The spinless Salpeter equation for two massless quarks in a Cornell potential with a Gaussian contact term

In the continuum in three dimensions (ħ = c = 1, r in GeV⁻¹), H = 2|p| + V(r), with V = −0.5/r + 0.18r + 0.2e^(−r²). Bound the lowest level E for ℓ = 0, 1 and 3. Gaps are relative to the kinetic energy.

Bounds are rounded outwards (lower ones down, upper ones up). Gaps and other percentages come from the printed numbers.

Two local substitutes for the root give lower bounds. One is Herbst's inequality, which in the sector ℓ is |p| ≥ C/r with C = 2Γ(ℓ/2 + 1)²/Γ(ℓ/2 + ½)². The other uses that the square root is operator monotone: for any φ(r), p² ≥ M = φ′ + (2ℓ + 2)φ/r − φ², so H ≥ V + 2√M if M ≥ 0. From above, the root lies below each tangent (p² + μ²)/(2μ), which gives a Schrödinger operator, and Ritz's method can take it exactly in momentum space. All bounds are proved in interval arithmetic. Brackets show the gap to the best bound on the other side.

For ℓ = 0, where the kinetic energy is about 0.778 (uncertified):
- With C = 2/π, V + 2C/r ≥ 0.7485, with its minimum at r ≈ 2.1, so E ≥ 0.748 (51%).
- φ = 0.5/r gives M = 0.25/r² and E ≥ 0.609 (69%), tightest at r ≈ 1.8.
- φ = 0.09/r + 0.9r/(4 + r²) gives M = 0.0819/r² + 2.538/(4 + r²) − 2.61r²/(4 + r²)² and E ≥ 0.884 (34%), tightest at r ≈ 3.0.
- φ = 0.14/r + 0.85r/(4 + r²) − 0.22r e^(−r) gives M = 0.1204/r² + 2.312/(4 + r²) − 0.5984e^(−r) + 0.22r e^(−r) − 2.4225r²/(4 + r²)² + 0.374r²e^(−r)/(4 + r²) − 0.0484r²e^(−2r) and E ≥ 0.923 (29%), tightest at r ≈ 0.51 and 2.6.
- The best φ solves a Klein–Gordon problem: a validated node count shows p² ≥ max(0.993 − V, 0)²/4, so E ≥ 0.993 (20%).
- The tangent μ = 0.39 adds 0.39 to the level of p²/0.39 + V, at most 0.8457, so E ≤ 1.236 (31%).
- The radial function e^(−0.46r) has ⟨V⟩ ≈ 0.3703 and ⟨p²⟩ = 0.2116, so Jensen's inequality would put its kinetic term below 0.9200. Its momentum density, ∝ p²/(p² + 0.2116)⁴, gives about 0.7809, so E ≤ 1.152 (20%).
- Polynomials of 4, 6 and 8 terms times e^(−r) give E ≤ 1.15168, 1.14817 and 1.14777 (1.3 s).
So 0.993 ≤ E ≤ 1.14777, a gap of 20%. The last Ritz step gained 0.26% of that.

For ℓ = 1, where the kinetic energy is about 0.961 (uncertified):
- With C = π/2, V + 2C/r ≥ 1.3791, with its minimum at r ≈ 3.8, so E ≥ 1.379 (30%).
- φ = 1.5/r gives M = 2.25/r² and E ≥ 1.341 (34%), tightest at r ≈ 3.7.
- φ = 0.4/r + 0.15r e^(−0.2r) gives M = 1.04/r² + 0.63e^(−0.2r) − 0.03r e^(−0.2r) − 0.0225r²e^(−0.4r) and E ≥ 1.536 (14%), tightest at r ≈ 4.0.
- φ = 0.06/r + 0.08r e^(−0.2r) + 2.04r/(25 + r²) gives M = 0.1764/r² + 0.3904e^(−0.2r) − 0.016r e^(−0.2r) − 0.0064r²e^(−0.4r) + 9.9552/(25 + r²) − 0.3264r²e^(−0.2r)/(25 + r²) − 8.2416r²/(25 + r²)² and E ≥ 1.582 (9.2%), tightest at r ≈ 1.2 and 4.2.
- The best φ gives E ≥ 1.626 (4.6%).
- The tangent μ = 0.49 adds 0.49 to the level of p²/0.49 + V, at most 1.2431, so E ≤ 1.734 (11%).
- The radial function r e^(−0.53r) has ⟨V⟩ ≈ 0.718261 and ⟨p²⟩ = 0.2809, so Jensen's inequality would put its kinetic term below 1.0600. Its momentum density, ∝ p⁴/(p² + 0.2809)⁶, gives about 0.959740, so E ≤ 1.679 (5.5%).
- Polynomials of 4, 6 and 8 terms times r e^(−0.8r) give E ≤ 1.67045, 1.67027 and 1.67027 (1.4 s).
So 1.626 ≤ E ≤ 1.67027, a gap of 4.6%. The last Ritz step gained under 0.1% of that.

For ℓ = 3, where the kinetic energy is about 1.27 (uncertified):
- With C = 9π/8, V + 2C/r ≥ 2.174, with its minimum at r ≈ 6.0, so E ≥ 2.17 (17%).
- φ = 3/r gives M = 12/r² and E ≥ 2.15 (18%), tightest at r ≈ 6.0.
- φ = 5/r − 5.7e^(−0.5r) gives M = 10/r² + 11.4e^(−0.5r)/r + 2.85e^(−0.5r) − 32.49e^(−r) and E ≥ 2.299 (6.7%), tightest at r ≈ 2.3 and 6.9.
- φ = 6.9/r − 3.6e^(−0.5r) − 1.307r e^(−0.5r) gives M = 0.69/r² + 20.88e^(−0.5r)/r + 8.0736e^(−0.5r) + 0.6535r e^(−0.5r) − 12.96e^(−r) − 9.4104r e^(−r) − 1.708249r²e^(−r) and E ≥ 2.348 (2.9%), tightest at r ≈ 3.9 and 7.7.
- The best φ gives E ≥ 2.371 (1.1%).
- The tangent μ = 0.64 adds 0.64 to the level of p²/0.64 + V, at most 1.7901, so E ≤ 2.431 (4.7%).
- The radial function r³ e^(−0.68r) has ⟨V⟩ ≈ 1.1062 and ⟨p²⟩ = 0.4624, so Jensen's inequality would put its kinetic term below 1.3600. Its momentum density, ∝ p⁸/(p² + 0.4624)¹⁰, gives about 1.2866, so E ≤ 2.393 (1.7%).
- Polynomials of 4, 6 and 8 terms times r³ e^(−r) give E ≤ 2.38449, 2.38442 and 2.38442 (1.4 s).
So 2.371 ≤ E ≤ 2.38442, a gap of 1.1%. The last Ritz step gained under 0.1% of that.

The step from ℓ = 0 to ℓ = 1 is therefore between 0.47 and 0.68 GeV.